Free energy of the Ising antiferromagnet on the pyrochlore lattice

The infinite pyrochlore lattice has sites A, B, C and D in each cell (x,y,z). The bonds are A–B, A–B(−1,0,0), A–C, A–C(0,−1,0), A–D, A–D(0,0,−1), B–C, B–C(1,−1,0), B–D, B–D(1,0,−1), C–D, C–D(0,1,−1) and their translates, where a bare letter means cell 0. Each site has a spin + or −, and δᵢⱼ is 1 for equal spins and 0 otherwise. The Boltzmann weight has a factor (3/4)^δᵢⱼ for each bond. Up to a shift of the energy's zero, that is H = −ΣJσᵢσⱼ with βJ = −0.144. Z sums these weights on a box of N sites with free boundaries. Bound p = lim (ln Z)/N, which is −βf per site.

Bounds are rounded outwards (lower ones down, upper ones up). Gaps and percentages come from the printed numbers.

The best product state found is uniform. By Gibbs–Bogoliubov, p is at least any state's entropy plus its mean log weight, here ln 2 + (3/2) ln(3/4), so p ≥ 0.2616.

Order the sites by z, then y, then x, then letter, and write the weight as a product of one factor W per site, which depends on that site and on a few earlier ones, its shield. Summing over the last site turns its W into a number R(shield), and so on backwards, so each site multiplies Z by between min R and max R. Moving a positive factor from some sites in one W to their translates in another leaves p unchanged, and can make R more even. Each site is numbered 0, and its shield 1, 2, … is the first k of its list.
A: B(−1,0,0), C(0,−1,0), D(0,0,−1), D(0,1,−1), C(1,−1,0), D(1,0,−1), D(1,1,−1), D(−1,0,0), D(1,−1,0), D(0,−1,0)
B: A, C(1,−1,0), D(1,0,−1), D(0,1,−1), D(1,1,−1), C(2,−1,0), D(2,0,−1), D(1,−1,0), D(−1,0,0), D(0,−1,0)
C: B, A, D(0,1,−1), D(0,2,−1), D(−1,2,−1), D(1,1,−1), C(−1,0,0), D(−1,1,−1), D(−1,0,0), D(1,−1,0)
D: C, B, A, D(−1,0,0), D(1,−1,0), D(0,−1,0), D(1,1,−1), D(2,−1,0), D(0,1,−1), D(−1,−1,0)
Shield states are listed up to reversing all spins.

With nothing moved, only the sites that interact with site 0 matter.
A: W = (3/4)^(δ₀₁ + δ₀₂ + δ₀₃), so R(+++) = 27/64 + 1 = 91/64, R(++−) = R(+−+) = R(+−−) = 9/16 + 3/4 = 21/16.
B: W = (3/4)^(δ₀₁ + δ₀₂ + δ₀₃), so R(+++) = 27/64 + 1 = 91/64, R(++−) = R(+−+) = R(+−−) = 9/16 + 3/4 = 21/16.
C: W = (3/4)^(δ₀₁ + δ₀₂ + δ₀₃), so R(+++) = 27/64 + 1 = 91/64, R(++−) = R(+−+) = R(+−−) = 9/16 + 3/4 = 21/16.
D: W = (3/4)^(δ₀₁ + δ₀₂ + δ₀₃), so R(+++) = 27/64 + 1 = 91/64, R(++−) = R(+−+) = R(+−−) = 9/16 + 3/4 = 21/16.
Hence 21/16 × 21/16 × 21/16 × 21/16 ≤ e^(4p) ≤ 91/64 × 91/64 × 91/64 × 91/64, and 0.271 ≤ p ≤ 0.352.

At k = 3, move factors from 1,2 of A to 0,2 of B; 1,3 of A to 0,3 of B; 2,3 of A to 0,3 of C; 2,3 of B to 0,3 of C; 1,2 of C to 0,1 of B; 2,3 of D to 0,1 of B; 1,2 of D to 0,1 of C and 1,3 of D to 0,2 of C.
A: W = (3/4)^(δ₀₁ + δ₀₂ + δ₀₃) · (24/25)^(δ₁₂ + δ₁₃ + δ₂₃), so R(+++) = 0.373 + 0.885 = 1.258, R(++−) = R(+−+) = R(+−−) = 0.540 + 0.720 = 1.260.
B: W = (3/4)^(δ₀₁ + δ₀₂ + δ₀₃) · (25/24)^(δ₀₁ + δ₀₂ + δ₀₃) · (18/19)^(−δ₀₁ + δ₂₃), so R(+++) = 0.477 + 0.947 = 1.424, R(++−) = R(+−+) = 0.6443 + 0.7813 ≈ 1.426, R(+−−) = 0.781 + 0.578 = 1.359.
C: W = (3/4)^(δ₀₁ + δ₀₂ + δ₀₃) · (25/24)^(δ₀₁ + δ₀₂ + δ₀₃) · (19/18)^(δ₀₃ − δ₁₂), so R(+++) = 0.477 + 0.947 = 1.424, R(++−) = 0.578 + 0.781 = 1.359, R(+−+) = R(+−−) = 0.6443 + 0.7813 ≈ 1.426.
D: W = (3/4)^(δ₀₁ + δ₀₂ + δ₀₃) · (24/25)^(δ₁₂ + δ₁₃ + δ₂₃), so R(+++) = 0.373 + 0.885 = 1.258, R(++−) = R(+−+) = R(+−−) = 0.540 + 0.720 = 1.260.
Hence, rounding outwards, 1.257 × 1.359 × 1.359 × 1.257 ≤ e^(4p) ≤ 1.260 × 1.426 × 1.426 × 1.260, and 0.267 ≤ p ≤ 0.293.

Next, arbitrary moved factors are optimized for each side separately, the lower one by a local search. The upper bound is then the Markov entropy decomposition, which replaces the entropy per site by that of a site given its shield. Gaps are relative to Δ = p − 0.2616, the gain over uniformly random states, which is 0.0257 at the midpoint of the best bounds.
k | shield states | p ≥ | p ≤ | gap/Δ | time
3 | 16 | 0.280 | 0.293 | 51% | 0.06 s
4 | 32 | 0.2834 | 0.2909 | 29% | 0.07 s
5 | 64 | 0.2838 | 0.2906 | 26% | 0.08 s
6 | 128 | 0.2863 | 0.2882 | 7.4% | 0.1 s
7 | 256 | 0.2867 | 0.2879 | 4.7% | 0.1 s
8 | 512 | 0.28700 | 0.28759 | 2.3% | 0.2 s
9 | 1,024 | 0.28704 | 0.28757 | 2.1% | 0.4 s
10 | 2,048 | 0.28707 | 0.28753 | 1.8% | 0.9 s

The Bethe approximation, 0.2926, lies 20% of Δ above the best upper bound. At k = 8, the upper bound is 0.352 with nothing moved, no better with one-site factors, 0.28763 with pairs, no better with triples and 0.28759 with four-site factors, as with all factors.

The local distribution that attains the k = 10 upper bound has, uncertified, ⟨δᵢⱼ⟩ = 0.445, against 0.500 in the product state. With the weight (3/4)^(δᵢⱼ) changed to w^(δᵢⱼ), w = 5/7 gives p ≤ 0.22287 and w = 63/80 gives p ≤ 0.35321. As p is convex in ln w, with slope 3⟨δᵢⱼ⟩, chords to p ≥ 0.28707 prove 0.438 ≤ ⟨δᵢⱼ⟩ ≤ 0.452, averaged over bonds. For the entropy s = p − 3⟨δᵢⱼ⟩ ln(3/4) that means 0.665 ≤ s ≤ 0.678, out of ln 2 = 0.693.